Magnetization steps of spins 3/2 on a centred wheel with 5 spokes

All 6 sites have spin s = 3/2. H = Σ J Sᵢ·Sⱼ over 10 bonds:
J = 2 on 1–2, 1–5, 2–3, 3–4, 4–5
J = 1 on 1–6, 2–6, 3–6, 4–6, 5–6
Bound the lowest energy E(S) of each total spin. With M the total Sᶻ, which M are provably the ground state's in H − hM?

Bounds on E(S) are rounded outwards (lower ones down, upper ones up), and the largest ε is rounded up. Gaps, steps and percentages come from the printed numbers.

The polarized state has E(9) = 5×4.5 + 5×2.25 = 33.75. A magnon Σ uᵢS⁻ᵢ lowers this by ε if εuᵢ = Σⱼ J sⱼ(uᵢ − uⱼ). Here Σⱼ J sⱼ is 7.5 on every site, which leads to ε(ε − 9)(ε² − 18ε + 279/4)² = 0. The largest ε is the top root of ε² − 18ε + 279/4, just under 12.3542 (2-fold). With each spin split into 2s spins 1/2, magnons are bosons whose hard cores and SᶻSᶻ repulsion (J > 0) only raise the energy, so E(9 − k) ≥ 33.75 − 12.3542k, and ε is the saturation field.

For S = 2, split H − (15/4)M into solvable pieces, whose minima add up to a lower bound. S(A) sums the spins on the sites A, and a ⊗ b → c gives the sizes of two spins and of their sum. M′ is a piece's own M:
  (9/8) S₁·S₂ − (9/8)M′ is least at 3/2 ⊗ 3/2 → 0: (9/8)×(−15/4) − (9/8)×0 = −135/32; likewise S₁·S₅, S₂·S₃, S₃·S₄ and S₄·S₅
  (3/16) S₁·S(2,5) is least at 3/2 ⊗ 3 → 3/2: (3/16)×(−6) = −9/8; likewise S₂·S(1,3), S₃·S(2,4), S₄·S(3,5) and S₅·S(1,4)
  (1/4) S(1,2,6)² − (3/4)M′ is least at spin 1/2: (1/4)×(3/4) − (3/4)×(1/2) = −3/16; likewise S(1,5,6)², S(2,3,6)², S(3,4,6)² and S(4,5,6)²
Bonds in several pieces get their full J: 9/8 + 1/2 + 2×3/16 = 2 on 1–2; 2×1/2 = 1 on 1–6 (and bonds equivalent by symmetry). The pieces' fields total 2×9/8 + 2×3/4 = 15/4 on 1…5; 5×3/4 = 15/4 on 6. Subtract the squares' s(s+1) terms, 225/16. The sum is −5×135/32 − 5×9/8 − 5×3/16 − 225/16 = −1335/32, so at M = S, E(S) ≥ −1335/32 + (15/4)S.

A moment bound minimizes ⟨H⟩ requiring only ⟨O†O⟩ ≥ 0 for spin polynomials O of a given degree (at degree 3, scalars and vectors on connected sites), and that S² acts as S(S+1) in the moments used. From degree 2 it also uses two facts about a sector's lowest state: ⟨[H, Sᵢ·Sⱼ×Sₖ]⟩ = 0, and ⟨[O, [H, O]]⟩ ≥ 0 for O = Σ c Sᵢ·Sⱼ. At S = 2 the sizes are 3 (<0.1 s), 21 (<0.1 s) and 88 (0.2 s) moments. Certified bounds on E(S), with the pieces retuned for each S:
S | multiplets | magnons ≥ | pieces ≥ | degree 1 ≥ | degree 2 ≥ | degree 3 ≥ | trial ≤
8 | 5 | 21.395 | 20.250 | 13.376 | 20.825 | 21.348 | 21.396
7 | 15 | 9.041 | 6.750 | 2.666 | 9.388 | 9.958 | 10.355
6 | 35 | −3.313 | −4.750 | −6.596 | −0.519 | 0.180 | 0.692
5 | 64 | −15.667 | −14.250 | −14.410 | −8.905 | −8.147 | −7.591
4 | 96 | −28.021 | −23.750 | −20.776 | −15.710 | −15.032 | −14.566
3 | 120 | −40.376 | −30.000 | −25.692 | −20.832 | −20.445 | −19.986
2 | 120 | −52.730 | −34.219 | −29.155 | −24.431 | −24.322 | −24.115
1 | 90 | −65.084 | −35.625 | −31.153 | −26.431 | −26.275 | −26.115
0 | 34 | −77.438 | −35.625 | −31.375 | −26.832 | −26.265 | −25.986

Relative to the spectrum's width, about 33.75 + 26.115 = 59.865, the worst gaps to the trial energies are 86% for magnons (at S = 0), 17% for pieces (at S = 2), 13% for degree 1 (at S = 8), 2.2% for degree 2 (at S = 5) and 0.93% for degree 3 (at S = 5).

M = S is lowest wherever its trial energy − hS is below the lower bound − hS′ of every other spin S′. That proves these steps below saturation:
  M = 1 between h = −26.115 + 26.265 = 0.15 and −24.322 + 26.115 = 1.793
  M = 2 between h = −24.115 + 26.275 = 2.16 and −20.445 + 24.115 = 3.67
  M = 3 between h = −19.986 + 24.322 = 4.336 and −15.032 + 19.986 = 4.954
  M = 4 between h = −14.566 + 20.445 = 5.879 and −8.147 + 14.566 = 6.419
  M = 5 between h = −7.591 + 15.032 = 7.441 and 0.18 + 7.591 = 7.771
  M = 6 between h = 0.692 + 8.147 = 8.839 and 9.958 − 0.692 = 9.266
  M = 7 between h = 10.355 − 0.18 = 10.175 and 21.395 − 10.355 = 11.04
  M = 8 between h = 21.396 − 9.958 = 11.438 and 33.75 − 21.396 = 12.354
The widest of these, at 1/9 of the full M, spans 13% of the saturation field. The table leaves M = 0 undecided.